Order of two Bloch levels at Γ in a body-centred tetragonal lattice with space group I4/mmm

A particle in the infinite continuum has H = −∇² + V, with

V = 0.4 C₁ − 0.2 C₂
C₁ = cos x cos z + cos y cos z
C₂ = cos 2x + cos 2y

The coordinates are the phases bᵢ·r of the conventional cell's reciprocal basis, so ∇² = ∂x² + ∂y² + 0.75∂z², with energies in units of ħ²b₁²/2m. Reciprocal vectors G = (h, j, l) have integer entries with h + j + l even, and |G|² = h² + j² + 0.75l².

At Bloch vector k = (0, 0, 0), sector A is even under (x, y, z) → (−x, y, z), and odd under (y, x, z) and (y, −x, −z). Sector B is even under (x, y, −z) and (x, −y, z), and odd under (−x, y, z). Bound their lowest levels, E_A and E_B, and Δ = E_B − E_A.

Bounds are rounded outwards (lower ones down, upper ones up). Percentages and bounds on Δ come from the printed numbers.

Term by term, V ≥ v = −(0.4×2 + 0.2×2) = −1.2.

Sector A has symmetrized waves of kinetic energy 1.75, 4, 5.75, …, of which six are needed.

function | kinetic energy t | mean square
f₁ = cos x cos z − cos y cos z | 1.75 | 1/2
f₂ = cos 2x − cos 2y | 4 | 1
f₃ = cos 2x cos y cos z − cos x cos 2y cos z | 5.75 | 1/4
f₄ = cos 2x cos 2z − cos 2y cos 2z | 7 | 1/2
f₅ = cos 3x cos z − cos 3y cos z | 9.75 | 1/2
f₆ = cos 4x − cos 4y | 16 | 1

C₁f₁ = (1/4) f₂ + (1/4) f₄
C₂f₁ = (1/2) f₁ − f₃ + (1/2) f₅
Vf₁ = −0.1 f₁ + 0.1 f₂ + 0.2 f₃ + 0.1 f₄ − 0.1 f₅
C₁f₂ = (1/2) f₁ + f₃ + (1/2) f₅
C₂f₂ = (1/2) f₆
Vf₂ = 0.2 f₁ + 0.4 f₃ + 0.2 f₅ − 0.1 f₆

So f₁ has energy θ = 1.75 − 0.1 = 1.65, and squared couplings (after normalization) w₂ = 0.1²×2 = 0.02, w₃ = 0.2²/2 = 0.02, w₄ = 0.1² = 0.01 and w₅ = 0.1² = 0.01. Orthogonal to f₁ and f₂, H ≥ t + v ≥ 5.75 − 1.2 = 4.55. So E = 1.6316 is a lower bound if the Schur complement of H − E on f₁ and f₂ is nonnegative. Each other function lowers that by at most the product of its couplings over t + v − E, which leaves 1/2 × [[a, b], [b, c]], with
a = 0.0184 − 0.02/2.9184 − 0.01/4.1684 − 0.01/6.9184 ≥ 0.0077
c = 4.7368 − 0.08/2.9184 − 0.04/6.9184 − 0.02/13.1684 ≥ 4.70208
|b| = |0.2 − 0.04/2.9184 + 0.02/6.9184| ≤ 0.18919
As a > 0 and ac ≥ b², E_A ≥ 1.6316. From above, f₁ + u f₂ has energy (1.65 + 0.4 u + 8 u²)/(1 + 2 u²), and u = −0.042 gives E_A ≤ 1.6416.

Sector B starts at t = 1.75, 2, 4, …, of which ten are needed.

function | t | mean square
g₁ = sin x cos z | 1.75 | 1/4
g₂ = sin x cos y | 2 | 1/4
g₃ = sin 2x | 4 | 1/2
g₄ = sin x cos y cos 2z | 5 | 1/8
g₅ = sin 2x cos y cos z | 5.75 | 1/8
g₆ = sin x cos 2y cos z | 5.75 | 1/8
g₇ = sin 2x cos 2z | 7 | 1/4
g₈ = sin 3x cos z | 9.75 | 1/4
g₉ = sin 3x cos y | 10 | 1/4
g₁₀ = sin x cos 3y | 10 | 1/4

C₁g₁ = (1/2) g₂ + (1/4) g₃ + (1/2) g₄ + (1/4) g₇
C₂g₁ = −(1/2) g₁ + g₆ + (1/2) g₈
Vg₁ = 0.1 g₁ + 0.2 g₂ + 0.1 g₃ + 0.2 g₄ − 0.2 g₆ + 0.1 g₇ − 0.1 g₈
C₁g₂ = (1/2) g₁ + (1/2) g₅ + (1/2) g₆
C₂g₂ = (1/2) g₉ + (1/2) g₁₀
Vg₂ = 0.2 g₁ + 0.2 g₅ + 0.2 g₆ − 0.1 g₉ − 0.1 g₁₀

Here θ = 1.75 + 0.1 = 1.85, and w₂ = 0.2² = 0.04, w₃ = 0.1²×2 = 0.02, w₄ = 0.2²/2 = 0.02, w₆ = 0.2²/2 = 0.02, w₇ = 0.1² = 0.01 and w₈ = 0.1² = 0.01. Keeping g₁ and g₂, with E = 1.67 below 4 − 1.2:
a = 0.18 − 0.02/1.13 − 0.02/2.13 − 0.02/2.88 − 0.01/4.13 − 0.01/6.88 ≥ 0.142
c = 0.33 − 0.04/2.88 − 0.02/7.13 ≥ 0.313
|b| = |0.2 + 0.02/2.88| ≤ 0.207
As a > 0 and ac ≥ b², E_B ≥ 1.67. From above, g₁ + u g₂ has energy (1.85 + 0.4 u + 2 u²)/(1 + u²), and u = −0.69 gives E_B ≤ 1.72.

So far 0.0284 ≤ Δ ≤ 0.0884, which already puts A lower. Now let P project on a sector's n functions of least kinetic energy, listed above or not. Ritz's upper bound ignores the rest. Schur's lower bound keeps the couplings to them, but lowers V to −1.2 among them. Aronszajn's lowers W = V + 1.2 ≥ 0 to WP(PWP)⁻¹PW, and also bounds the second level, which Temple's inequality needs.

sector | n | Ritz (upper) | Schur | Aronszajn | Temple | (upper − best lower)/splitting | time
A | 1 | 1.650 | 1.622 | 1.623 | 1.599 | 52% | 4 ms
A | 3 | 1.6374 | 1.6334 | 1.6334 | 1.6284 | 7.7% | 4 ms
A | 7 | 1.6341666 | 1.6341572 | 1.6341572 | 1.6341163 | 0.018% | 4 ms
A | 17 | 1.63415820 | 1.63415810 | 1.63415810 | 1.63415728 | 0.00019% | 4 ms
B | 1 | 1.85 | 0.76 | 0.79 | no bound | 2041% | 4 ms
B | 3 | 1.706 | 1.679 | 1.679 | 1.510 | 52% | 4 ms
B | 7 | 1.6882 | 1.6857 | 1.6858 | 1.6503 | 4.6% | 4 ms
B | 17 | 1.686108 | 1.686091 | 1.686091 | 1.685662 | 0.033% | 4 ms
B | 38 | 1.68609314 | 1.68609300 | 1.68609300 | 1.68608653 | 0.00027% | 6 ms

Hence 0.05193480 ≤ Δ ≤ 0.05193504, and A is lower. Among all the levels at this k (uncertified), E_A is band 4 and E_B is shared by bands 6 and 7.

First-order perturbation theory gives Δ = 0.2. Second order gives 1.65 − 0.02/2.25 − 0.02/4 − 0.01/5.25 − 0.01/8 ≈ 1.63296 for A, which is provably too low, by about 2.3% of |Δ|. For B it gives 1.85 − 0.04/0.25 − 0.02/2.25 − 0.02/3.25 − 0.02/4 − 0.01/5.25 − 0.01/8 ≈ 1.66680, which is provably too low, by about 37% of |Δ|.

Against E_B ≈ 1.686093, at n = 7 the Ritz value, 1.688166, is 0.002073 too high and the Schur bound, 1.685784, is 0.000309 too low. The omitted part of the state has mean kinetic energy 9.8 and mean potential −0.2 (uncertified), where the bound assumes −1.2. Giving every omitted function the least of their kinetic energies, 7.75, makes the Schur bound 1.684753, which multiplies its error by 4.3.